Stretching zero-point energy of 2,3-dichloro-1,3-butadiene

Consider the 9 bonds of 2,3-dichloro-1,3-butadiene (SMILES C=C(Cl)C(=C)Cl), with the dihedral C–C–C–C near 180°, leaving out all other motion: 1 and 2 are C–Cl (1.761 Å, a = 1.72 Å⁻¹); 3 and 4 are C–C (1.340 Å, a = 1.85 Å⁻¹); 5 is C–C (1.477 Å, a = 1.8 Å⁻¹); 6 and 7 are C–H (1.090 Å, a = 1.9 Å⁻¹); 8 and 9 are C–H (1.090 Å, a = 1.9 Å⁻¹). With Δrᵢ a bond's extension and aᵢ its Morse parameter, let xᵢ = aᵢΔrᵢ ∈ ℝ, pᵢ = −i∂/∂xᵢ and yᵢ = 1 − exp(−xᵢ). Wilson's kinetic matrix and B3LYP/def2-SVP force constants, rounded and without couplings under 0.4%, give symmetric matrices g and f. In cm⁻¹, H = p·gp + y·fy, with

p·gp = 5.58(p₁² + p₂²) + 9.62(p₃² + p₄²) + 9.1p₅² + 65.5(p₆² + p₇² + p₈² + p₉²) − 4.3(p₁p₃ + p₂p₄) − 3.7(p₁p₅ + p₂p₅) − 5.5(p₃p₅ + p₄p₅) − 5.1(p₃p₆ + p₄p₇) − 5(p₃p₈ + p₄p₉) − 4.9(p₆p₈ + p₇p₉),
y·fy = 29800(y₁² + y₂²) + 70000(y₃² + y₄²) + 41200y₅² + 40000(y₆² + y₇²) + 40200(y₈² + y₉²) + 300y₁y₂ + 7000(y₁y₃ + y₂y₄) + 4900(y₁y₅ + y₂y₅) − 1900y₃y₄ + 7500(y₃y₅ + y₄y₅) + 460(y₃y₈ + y₄y₉) − 1200(y₅y₈ + y₅y₉).

Bound its lowest eigenvalue E. All claims are about this model, not about experiment.

Bounds, including any figure marked "at least", are rounded outwards (lower ones down, upper ones up); within lower bounds, ε and d·η/2 are rounded up. The percentages below come from the printed numbers.

Uncoupled, each bond would be a Morse oscillator with energy √(gᵢᵢfᵢᵢ) − gᵢᵢ/4, in all 2·406.384 + 2·818.205 + 610.032 + 2·1602.266 + 2·1606.308 = 9476.358. Since |2gᵢⱼpᵢpⱼ| ≤ ε(gᵢᵢpᵢ² + gⱼⱼpⱼ²) for ε = |gᵢⱼ|/√(gᵢᵢgⱼⱼ), and likewise for f, paying for the cross terms leaves the shares (0.446, 0.446, 0.21, 0.21, −0.108, 0.86, 0.86, 0.862, 0.862) of the gᵢᵢ and (0.847, 0.847, 0.834, 0.834, 0.69, 1, 1, 0.98, 0.98) of the fᵢᵢ. With a share that is negative, this way of separating the bonds gives no useful bound.

Completing a square with any vector field F(x) gives p·gp ≥ div F − F·g⁻¹F. Take F = N(y − η) for a matrix N with diagonal d, so that div F = Σdᵢ(1 − yᵢ), and put η = f⁻¹d/2. What remains is a quadratic form, and

E ≥ tr N − d·η/2 whenever f − Nᵀg⁻¹N ⪰ 0.

For N = diag(210.2, 210.2, 433.4, 433.4, 230.3, 1503, 1503, 1506.3, 1506.3) that matrix has the pivots 19100, 18900, 40400, 38600, 28500, 4110, 3980, 2080, 7.98, and E ≥ 7536.1 − 58.62. The choice N = √(gf) makes the matrix vanish. Its trace is half the sum of the harmonic frequencies 592.7, 774.3, 1145.2, 1629.8, 1671.5, 3190.3, 3191.2, 3301.5, 3301.6, which before their rounding is at least 9399.04. It has d = (380.73, 380.73, 797.42, 797.42, 565.52, 1617.32, 1617.32, 1621.30, 1621.30) and η = (0.00528, 0.00528, 0.00512, 0.00512, 0.00589, 0.0202, 0.0202, 0.0202, 0.0202), whose unrounded values give d·η/2 ≤ 73.25.

From above, take the product of exp(−bᵢ(1 − mᵢ)xᵢ + bᵢyᵢ), with b = (73.08, 73.08, 85.3, 85.3, 67.29, 24.71, 24.71, 24.77, 24.77) and means ⟨y⟩ = m = (0.00567, 0.00567, 0.00524, 0.00524, 0.00639, 0.0202, 0.0202, 0.0202, 0.0202). Its energy is 4701.45 (kinetic) + 4702.20 (variances) + 73.91 (m·fm). Ritz's method multiplies it by polynomials in y. Each distance below is to the best opposite bound, 9325.79 or 9326.70, relative to the anharmonic correction 73.25.

method | bound | distance | time
N diagonal | ≥ 7477.48 | 2520% | 60 ms
N on bonds that meet (33 entries) | ≥ 9249.3 | 106% | 80 ms
N full (81 entries) | ≥ 9325.79 | 1.2% | 60 ms
degree 0 (1 function) | ≤ 9477.6 | 207% | 50 ms
degree 2 (55 functions) | ≤ 9345.8 | 27% | 70 ms
degree 4 (715 functions) | ≤ 9329.2 | 4.7% | 100 ms
degree 6 (5005 functions) | ≤ 9326.70 | 1.2% | 600 ms

So 9325.79 ≤ E ≤ 9326.70 for 2,3-dichloro-1,3-butadiene, and the uncoupled value is too high by at least 140.

Forcing some entries of N to zero, and maximizing its trace again, shows what the 5 kinds of pair with the largest |NᵢⱼNⱼᵢ| are worth; the loss is the fall in the lower bound. Couplings are relative to the geometric mean of the diagonal, and the correlation of the y's is the Ritz state's.

pairs | bonds | in g | in f | correlation | loss
(3,5) (4,5) | C–C, C–C | −0.294 | 0.070 | −0.189 | 250
(1,3) (2,4) | C–Cl, C–C | −0.293 | 0.077 | −0.186 | 300
(1,5) (2,5) | C–Cl, C–C | −0.260 | 0.070 | −0.187 | 180
(3,6) (4,7) | C–C, C–H | −0.102 | 0 | −0.049 | 170
(3,8) (4,9) | C–C, C–H | −0.100 | 0.004 | −0.051 | 160

For other masses, recalculate the full N, and the Ritz value at degree 6 with b and m adapted to the new g. A deuteron on bond 6 makes g₆₆ = 35.33 and 8900.79 ≤ E ≤ 8901.72. A deuteron on bond 8 makes g₈₈ = 35.33 and 8899.80 ≤ E ≤ 8900.73. In this model deuterium therefore prefers bond 8 (C–H), by at least 0.060 cm⁻¹.

Gaps and ratios use the printed bounds unless stated. Intermediate decimals and uncertified values are each rounded from full precision. The final lower bound is that of the full N, kept to eight decimals.